20 free fermions in a polyomino of 16 squares

· · A · · ·
· · B · · C
D E F G H I
J K L M · ·
N O P · · ·

A to P are unit squares. Spinless fermions fill the lowest 20 levels λₙ of the continuum −∇² in their union, which has hard walls. Bound each level and the total energy. What would spin change?

Bounds are rounded outwards (lower ones down, upper ones up). Gaps and percentages come from the printed bounds.

With area 16, the Li–Yau bound on the sum is 2π×20²/16 ≥ 157.0. Cutting the region into rectangles, and freeing each side that isn't entirely wall, lowers every level. A rectangle's levels are π² times the sum of (half-waves/length)² along x and y:

piece | size | hard on | levels/π²
AB | 1×2 | left, right, top | 1 + (1/4)² = 17/16; 1 + (3/4)² = 25/16; too high: 1 + (5/4)² = 41/16
CI | 1×2 | right, bottom, top | (1/2)² + (1/2)² = 1/2; (1/2)² + 1 = 5/4; too high: (1/2)² + (3/2)² = 5/2
DEFJKLNOP | 3×3 | left, bottom | (1/6)² + (1/6)² = 1/18; (1/6)² + (1/2)² = 5/18; (1/2)² + (1/6)² = 5/18; (1/2)² + (1/2)² = 1/2; (1/6)² + (5/6)² = 13/18; (5/6)² + (1/6)² = 13/18; (1/2)² + (5/6)² = 17/18; (5/6)² + (1/2)² = 17/18; (1/6)² + (7/6)² = 25/18; (5/6)² + (5/6)² = 25/18; (7/6)² + (1/6)² = 25/18; (1/2)² + (7/6)² = 29/18; (7/6)² + (1/2)² = 29/18; too high: (5/6)² + (7/6)² = 37/18
GM | 1×2 | bottom, top | 0 + (1/2)² = 1/4; 0 + 1 = 1; 1 + (1/2)² = 5/4; too high: 1 + 1 = 2
H | 1×1 | bottom, top | 0 + 1 = 1; too high: 1 + 1 = 2

Hard partitions raise every level:

piece | size | levels/π²
AB, CI, GM | 1×2 | 1 + (1/2)² = 5/4; 1 + 1 = 2; too high: 1 + (3/2)² = 13/4
DEFJKLNOP | 3×3 | (1/3)² + (1/3)² = 2/9; (1/3)² + (2/3)² = 5/9; (2/3)² + (1/3)² = 5/9; (2/3)² + (2/3)² = 8/9; (1/3)² + 1 = 10/9; 1 + (1/3)² = 10/9; (2/3)² + 1 = 13/9; 1 + (2/3)² = 13/9; (1/3)² + (4/3)² = 17/9; (4/3)² + (1/3)² = 17/9; 1 + 1 = 2; (2/3)² + (4/3)² = 20/9; (4/3)² + (2/3)² = 20/9; too high: 1 + (4/3)² = 25/9
H | 1×1 | 1 + 1 = 2; too high: 1 + 2² = 5

Crouzeix–Raviart levels μₙ on triangles of diameter at most h give 1/λₙ ≤ 1/μₙ + (0.1893h)² (Liu). This proves λ₂₄ ≥ 25.6, which lets the Lehmann–Goerisch method turn 23 piecewise polynomial Ritz functions into lower bounds. Level by level, there are four lower bounds and two upper ones:

n | ≥ cut | ≥ enclosing 6×5 box | ≥ Liu | ≥ Lehmann | ≤ Ritz | ≤ partitioned
1 | 0.54 | 0.66 | 1.87 | 1.88202 | 1.88203 | 2.20
2 | 2.46 | 1.49 | 3.81 | 3.84723 | 3.84724 | 5.49
3 | 2.74 | 1.85 | 5.28 | 5.32591 | 5.32592 | 5.49
4 | 2.74 | 2.67 | 6.48 | 6.53907 | 6.53910 | 8.78
5 | 4.93 | 2.86 | 7.98 | 8.09869 | 8.09874 | 10.97
6 | 4.93 | 3.82 | 9.18 | 9.32498 | 9.32504 | 10.97
7 | 7.12 | 4.04 | 9.76 | 9.88500 | 9.88504 | 12.34
8 | 7.12 | 4.64 | 10.21 | 10.35179 | 10.35184 | 12.34
9 | 9.32 | 4.78 | 11.34 | 11.46103 | 11.46108 | 12.34
10 | 9.32 | 5.96 | 12.22 | 12.36341 | 12.36347 | 14.26
11 | 9.86 | 6.02 | 12.64 | 12.80361 | 12.80367 | 14.26
12 | 9.86 | 6.59 | 13.95 | 14.15761 | 14.15767 | 18.65
13 | 10.48 | 7.24 | 14.92 | 15.14217 | 15.14224 | 18.65
14 | 12.33 | 7.41 | 15.66 | 15.92544 | 15.92560 | 19.74
15 | 12.33 | 7.93 | 16.52 | 16.80424 | 16.80445 | 19.74
16 | 13.70 | 8.43 | 17.59 | 17.87985 | 17.88014 | 19.74
17 | 13.70 | 8.78 | 18.42 | 18.69906 | 18.69985 | 19.74
18 | 13.70 | 10.14 | 19.35 | 19.73919 | 19.73922 | 19.74
19 | 15.42 | 10.26 | 19.98 | 20.38160 | 20.38249 | 21.94
20 | 15.90 | 10.40 | 20.57 | 20.98198 | 20.98315 | 21.94

Below, bracketing sums the cut and partitioned columns, and the finer Liu row and the last row sum theirs. The other rows are separate runs. Rows with a polynomial degree use Lehmann–Goerisch and Ritz, on meshes that are plain or graded towards the re-entrant corners. Liu's totals are compared with the last upper bound.

method | size | total ≥ | total ≤ | gap/upper | time
bracketing | 5 and 5 pieces | 178 | 290 | 39% | –
Liu, h = 0.50 | 360 edges | 204.7 | – | 19% | 40 ms
Liu, h = 0.13 | 6048 edges | 247.7 | – | 1.5% | 0.6 s
degree 2 | 105 functions | no bound, as Ritz value 23 is 28.68 | 272.8 | – | 6 ms
degree 3 | 253 functions | 243.6 | 253.0 | 3.7% | 30 ms
degree 3, graded | 763 functions | 249.2 | 252.3 | 1.2% | 60 ms
degree 5, graded | 3641 functions | 251.5938 | 251.5980 | 0.0017% | 0.3 s

With spin ½, the 20 particles can share orbitals.

up, down | lower | upper | share of the polarized energy
19, 1 | 232.49 | 232.50 | 92%
18, 2 | 215.95 | 215.97 | 86%
17, 3 | 201.54 | 201.55 | 80%
16, 4 | 189.38 | 189.39 | 75%
15, 5 | 179.60 | 179.61 | 71%
14, 6 | 172.12 | 172.13 | 68%
13, 7 | 166.08 | 166.09 | 66%
12, 8 | 161.29 | 161.30 | 64%
11, 9 | 158.59 | 158.60 | 63%
10, 10 | 158.15 | 158.16 | 63%